Certifying the spin gap of hexadecaoctaene in the Hubbard model

The molecule is C₁₆H₁₈, with the SMILES C=CC=CC=CC=CC=CC=CC=CC=C. Its 16 carbons, numbered in that order, have one π orbital each, and the 15 bonds are 1–2–…–16. The Hamiltonian is H = −t Σ hᵢⱼ + U Σ nᵢ↑nᵢ↓, where hᵢⱼ = Σσ (c†ᵢσ cⱼσ + h.c.) hops along a bond. Here t = 1 and U = 1.5, so energies are in units of t.

For 16 π electrons in this finite lattice model, E(M) is the lowest energy with Sᶻ = M, that is, with total spin at least M. Is the ground state a singlet, and by what margin?

Bounds are rounded outwards (lower ones down, upper ones up). Gaps and percentages come from the rounded numbers.

The Hückel levels are ±1.9659, ±1.8649, ±1.7004, ±1.4780, ±1.2053, ±0.8915, ±0.5473 and ±0.1845, so 16 free electrons close a shell below a gap of 0.3690. Atoms 1, 3, 5, 7, 9, 11, 13 and 15 form one sublattice, against eight in the other, so Lieb's theorem gives S = 0, but not the size of the gap.

Free electrons have −19.68 at M = 0 and −19.31 at M = 1. With the interaction, matrix-product states of bond dimension 200 give E(0) ≤ −14.396 and E(1) ≤ −14.123.

The trial states suggest Δ = E(1) − E(0) ≈ 0.273, but a positive lower bound on Δ needs a lower bound on E(1) above −14.396. We minimize ⟨H⟩ over moments for which ⟨A†B⟩ is a positive semidefinite matrix, and verify the dual solution in interval arithmetic. The sector enters as ⟨A†Z⟩ = 0 for Z = Σnᵢ − 16 and, for M = 1, the total Sᶻ − 1. Moments are averaged over particle–hole conjugation and the twofold symmetry of H. Rung 0 draws A and B from 1, cᵢσ, nᵢ, nᵢ↑nᵢ↓, cᵢ↑cᵢ↓ and the spins Sᵢ, and each later rung adds a family, all together with adjoints, spin-rotated images and i ↔ j.

rung | added | moments | seconds | E(0) ≥ | E(1) ≥ | Δ ≥ | Δ ≤
0 | – | 300 and 520 | 0.4 | −19.676 | −19.307 | −4.911 | 5.553
1 | nᵢ↓cᵢ↑ on the 16 atoms | 392 and 704 | 0.8 | −14.962 | −14.654 | −0.258 | 0.839
2 | Sᶻᵢcⱼ↑ + S⁻ᵢcⱼ↓ on the 15 bonds | 707 and 1348 | 3.4 | −14.672 | −14.391 | 0.005 | 0.549
3 | Sᶻᵢcₖ↑ + S⁻ᵢcₖ↓ on the 14 pairs i, k two bonds apart | 1184 and 2314 | 13 | −14.575 | −14.322 | 0.074 | 0.452
4 | c†ᵢσ cⱼσ′ and cᵢσ cⱼσ′ on the 15 bonds | 1583 and 3233 | 24 | −14.561 | −14.305 | 0.091 | 0.438

Rung 2 is the first to prove Δ > 0, and the last bracket is 127% as wide as the expected gap. So the ground state is a singlet, and these bounds put every other spin at least 0.091 higher. The differences of each rung's two lower bounds, 0.308, 0.281, 0.253 and 0.256 from rung 1 on, are only estimates. At rung 2, a rotation-invariant mixture with only ⟨S²⟩ ≥ 2 has 707 moments and gives E(1) ≥ −14.672, a loss of 0.281.

Some uncertified moments at rung 4, beside the symmetry-averaged trial states', are:

moment | M = 0, optimum | M = 0, trial | M = 1, optimum | M = 1, trial
⟨Sᶻ₁⟩ | 0.000 | 0.000 | 0.152 | 0.155
⟨Sᶻ₂⟩ | 0.000 | 0.000 | −0.022 | −0.035
⟨Sᶻ₃⟩ | 0.000 | 0.000 | 0.123 | 0.142
⟨Sᶻ₄⟩ | 0.000 | 0.000 | −0.001 | −0.023
⟨Sᶻ₅⟩ | 0.000 | 0.000 | 0.097 | 0.120
⟨Sᶻ₆⟩ | 0.000 | 0.000 | 0.027 | 0.007
⟨Sᶻ₇⟩ | 0.000 | 0.000 | 0.073 | 0.086
⟨Sᶻ₈⟩ | 0.000 | 0.000 | 0.051 | 0.046
⟨h₁₂⟩ | 1.582 | 1.629 | 1.496 | 1.537
⟨h₂₃⟩ | 1.009 | 0.963 | 1.085 | 1.061
⟨h₃₄⟩ | 1.382 | 1.431 | 1.240 | 1.246
⟨h₄₅⟩ | 1.107 | 1.059 | 1.225 | 1.246
⟨h₅₆⟩ | 1.323 | 1.382 | 1.157 | 1.121
⟨h₆₇⟩ | 1.142 | 1.090 | 1.276 | 1.339
⟨h₇₈⟩ | 1.304 | 1.366 | 1.129 | 1.063
⟨h₈₉⟩ | 1.151 | 1.098 | 1.288 | 1.369

For other values of U the first rungs give these lower bounds on Δ.

U | E(0) ≤ | E(1) ≤ | difference | rung 1 | rung 2 | rung 3
1 | −15.993 | −15.694 | 0.299 | 0.008 | 0.144 | 0.192
2 | −12.966 | −12.717 | 0.249 | −0.516 | −0.128 | −0.039
4 | −8.818 | −8.641 | 0.177 | −1.150 | −0.485 | −0.288
8 | −5.037 | −4.934 | 0.103 | −1.156 | −0.539 | −0.262
16 | −2.625 | −2.571 | 0.054 | −0.726 | −0.348 | −0.131